Weighted cluster bounds for the extended Hubbard model of poly(p-phenylene vinylene)

An infinite chain of C8H6 units is modelled by one π orbital on each of the sites A, B, C, D, E, F, G, L (carbon). Each cell's bonds, with the far end's cell offset in brackets, are of four types:
  α: G–L, with t = 2.6
  β: A–B, A–F, C–D, D–E, with t = 2.4
  γ: B–C, E–F, with t = 2.4
  δ: D–G, L–A(1), with t = 2.2
Coordination numbers are 3 for A and D, and 2 for B, C, E, F, G and L.

  H = Σ_bonds [−t T_ij + V q_i q_j] + Σ_sites (U/2) q_i²,

with T_ij = Σ_σ (c†_iσ c_jσ + h.c.) and q_i = n_i − 1. Here V = 1 and U = 5. Energies are in eV. There are n = 9/8 electrons per site, or 9 per cell (the neutral chain has 8 per cell, so it is doped), and e is the ground-state energy per site. How well do clusters of 2 to 8 sites bound e from below?

Bounds are rounded outwards (lower ones down, upper ones up), and levels are rounded down unless marked “about”. Unless stated otherwise, gaps and percentages come from the printed numbers.

Single bonds. Sharing each site's terms equally among its bonds writes H − μ Σ q_i, with μ = 6, as a sum of two-site operators h.
  α, 1 per cell (1 = G, 2 = L): h = −2.6 T_12 + q_1 q_2 + 1.25(q_1² + q_2²) − 3(q_1 + q_2). With N = 0 to 4 electrons the lowest levels are 9.5, 1.65, −4.5039, −4.35 and −2.5.
  β, 4 per cell (1 = A, 2 = B): h = −2.4 T_12 + q_1 q_2 + (5/6) q_1² + 1.25 q_2² − 2 q_1 − 3 q_2. The levels are 97/12, 1.0393, −4.3711, −3.8760 and −23/12.
  γ, 2 per cell (1 = B, 2 = C): h = −2.4 T_12 + q_1 q_2 + 1.25(q_1² + q_2²) − 3(q_1 + q_2). The levels are 9.5, 1.85, 0.75 − 0.15√1049 ≥ −4.1083, −4.15 and −2.5.
  δ, 2 per cell (1 = D, 2 = G): h = −2.2 T_12 + q_1 q_2 + (5/6) q_1² + 1.25 q_2² − 2 q_1 − 3 q_2. The levels are 97/12, 1.2304, −3.9794, −3.6776 and −23/12.
A cell has ⟨Σ q_i⟩ = 1, so e ≥ [−4.5039 + 4 × (−4.3711) + 2 × (−4.15) + 2 × (−3.9794) + 6]/8 ≥ −4.0309.

Upper bounds come from trial states. Uncorrelated sites, filled at random so as to minimize just the on-site terms, have energy 169/512. A Hartree–Fock state with no appreciable local spins and about equal densities on equivalent sites gives e ≤ −2.0320. Matrix-product states of bond dimension 16, 40 and 100 give e ≤ −2.0564, −2.1278 and −2.1414. A gap is the distance from a lower bound to −2.1414, relative to the energy 169/512 + 2.1414 ≈ 2.4715 gained over the uncorrelated sites.

Anderson's clusters. Averaging a ground state over the lattice's symmetries keeps its energy and gives equivalent terms equal means. The equivalent sites are A ~ D, B ~ C ~ E ~ F and G ~ L. So if a cluster operator h has the same total coefficient, for each type of term, as one cell of H − μ Σ q_i, then 8e − μ = ⟨h⟩, which is at least the lowest level λ of h over all sectors of particle number and Sᶻ. Each bound has its own best μ, and a cluster's means refer to a mixture of the lowest states of h with the right density. Several clusters (I, II, …) may share h, and then their λ add. In equal sharing, each of them counts once for every symmetric copy that it has per cell. The table gives the lower bound on e when each total is shared equally, and when the shares are optimized. Sites are named by position, so B1 is site B of cell 1.
row | sites | shape | bonds | largest sector | equal weights | optimized | gap | seconds
(a) | A0 B0 C0; D0 G0 L0; A0 B0 F0 | path; path; path | 1β 1γ; 1α 1δ; 2β | 9 | −3.0262 | −2.8947 | 30% | 0.4
(b) | C0 D0 G0 L0; A0 B0 C0 F0 | path; path | 1α 1β 1δ; 2β 1γ | 36 | −2.9238 | −2.6973 | 22% | 0.4
(c) | B0 C0 D0 G0 L0; A0 B0 C0 E0 F0 | path; path | 1α 1β 1γ 1δ; 2β 2γ | 100 | −2.6566 | −2.5920 | 18% | 0.6
(d) | B0 C0 D0 G0 L0; C0 D0 E0 G0 L0 | path; tree | 1α 1β 1γ 1δ; 1α 2β 1δ | 100 | −2.6530 | −2.5173 | 15% | 0.7
(e) | B0 C0 D0 E0 G0 L0 | tree | 1α 2β 1γ 1δ | 400 | −2.5083 | −2.4016 | 11% | 0.7
(f) | B0 C0 D0 E0 F0 G0 L0 | tree | 1α 2β 2γ 1δ | 1225 | −2.4035 | −2.3602 | 8.9% | 1
(g) | A0 B0 C0 D0 E0 F0 G0 L0 | 6-ring, two dangling sites | 1α 4β 2γ 1δ | 4900 | −2.3515 | −2.2417 | 4.1% | 10

Number the sites as listed, from 1. Row (a) has bonds β 12, γ 23 in I, α 23, δ 12 in II and β 12 13 in III. Its optimized weights, at μ = 1.53, round to
  h on I = −4.65 T_12 − 4.8 T_23 + 0.7 q_1² + 7.72 q_2² + 0.98 q_3² + 2.28 q_1 q_2 + 2 q_2 q_3 − 0.41 q_1 − 4.41 q_2 − 0.95 q_3.
  h on II = −2.6 T_23 − 4.4 T_12 + 1.29 q_1² + 5.12 q_2² − 0.12 q_3² + q_2 q_3 + 2 q_1 q_2 − 1.3 q_1 − 3.22 q_2 + 0.16 q_3.
  h on III = −4.95(T_12 + T_13)/2 + 3.01 q_1² + 1.3(q_2² + q_3²)/2 + 1.72(q_1 q_2 + q_1 q_3)/2 − 1.35 q_1 − 0.76(q_2 + q_3)/2.
With 0, 1, 2, … electrons the lowest levels are about 19.45, 0.18, −9.89, −10.641, −10.647, −4.22, 7.91 on I; 13.65, −0.28, −8.414, −8.421, −8.425, −3.75, 4.93 on II; 8.14, 0.08, −4.96, −5.621, −5.623, −2.01, 3.92 on III. The proved minima give e ≥ [−10.6475 − 8.4255 − 5.6230 + 1.53]/8 ≥ −2.8958. A separate certificate, not shown, has less rounded coefficients, and its own minima over all particle numbers give −2.8947.

Row (e) has bonds α 56, β 23 34, γ 12, δ 35. Its optimized weights, at μ = 2.3, round to
  h = −2.6 T_56 − 6.27 T_23 − 3.33 T_34 − 4.8 T_12 − 4.4 T_35 + 5 q_3² + 2.19 q_1² + 7.32 q_2² + 0.49 q_4² + 3.89 q_5² + 1.11 q_6² + q_5 q_6 + 3.22 q_2 q_3 + 0.78 q_3 q_4 + 2 q_1 q_2 + 2 q_3 q_5 − 4.6 q_3 − 2.65 q_1 − 5.63 q_2 − 0.92 q_4 − 3.15 q_5 − 1.45 q_6.
The levels are about 47.40, 22.61, 3.55, −6.61, −14.44, −18.32, −21.513, −21.512, −21.04, −18.82, −14.88, −4.45, 10.60. The proved minimum gives e ≥ [−21.5128 + 2.3]/8 = −2.4016.

Row (f) has bonds α 67, β 23 34, γ 12 45, δ 36. In its certificate, at μ = 1.18, h is the sum over rows of the coefficient times the average of the operators.
operators | equal share | mean at equal shares (uncertified) | optimized coefficient, rounded
q_i² on B, C, E and F, total 10:
  q_1², q_5² | 1/2 | 0.38 | 2.08
  q_2², q_4² | 1/2 | 0.42 | 7.92
q_i² on G and L, total 5:
  q_6² | 1/2 | 0.41 | 3.82
  q_7² | 1/2 | 0.37 | 1.18
q_i on B, C, E and F, total −4.72:
  q_1, q_5 | 1/2 | 0.24 | −0.39
  q_2, q_4 | 1/2 | 0.04 | −4.33
q_i on G and L, total −2.36:
  q_6 | 1/2 | 0.03 | −1.96
  q_7 | 1/2 | 0.19 | −0.4
The terms that leave no choice add −2.6 T_67 − 9.6(T_23 + T_34)/2 − 4.8(T_12 + T_45)/2 − 4.4 T_36 + 5 q_3² + q_6 q_7 + 4(q_2 q_3 + q_3 q_4)/2 + 2(q_1 q_2 + q_4 q_5)/2 + 2 q_3 q_6 − 2.36 q_3.
The levels are about 38.44, 18.74, 3.30, −4.13, −11.01, −15.24, −19.25, −20.066, −20.061, −17.72, −15.20, −11.26, −6.86, 4.34, 19.56. The proved minimum gives e ≥ [−20.0659 + 1.18]/8 ≥ −2.3608. A separate certificate with less rounded coefficients gives −2.3602. Equal weights let ⟨q_1⟩ exceed ⟨q_2⟩ by 0.20, and the optimum brings both to about 0.14.

Reweighting (f) gains 0.0433, or 17% of its gap at equal weights. By the unrounded bounds of separate runs, reweighting only q_i gives 43% of that gain and only q_i² gives 8%.

The gap 0.2188 of (f) splits among the terms of H by the difference of their uncertified means:
term | coefficient per site | mean in the bound | in the best trial state | part of the gap
T_ij on α bonds | −0.325 | 1.531 | 1.302 | 0.074
T_ij on β bonds | −1.2 | 1.096 | 0.988 | 0.130
T_ij on γ bonds | −0.6 | 1.445 | 1.427 | 0.011
T_ij on δ bonds | −0.55 | 0.991 | 1.000 | −0.005
q_i² on A and D | 0.625 | 0.434 | 0.430 | −0.003
q_i² on B, C, E and F | 1.25 | 0.409 | 0.392 | −0.021
q_i² on G and L | 0.625 | 0.402 | 0.416 | 0.009
q_i q_j on α bonds | 0.125 | −0.221 | −0.150 | 0.009
q_i q_j on β bonds | 0.5 | −0.131 | −0.108 | 0.012
q_i q_j on γ bonds | 0.25 | −0.193 | −0.196 | −0.001
q_i q_j on δ bonds | 0.25 | −0.112 | −0.097 | 0.004

Result: −2.2417 ≤ e ≤ −2.1414 eV, a gap of 4.1%. The lower bound comes from row (g), by a separate certificate that is not shown. The best mean-field energy found, −2.0320, is too high by 0.1094 to 0.2097.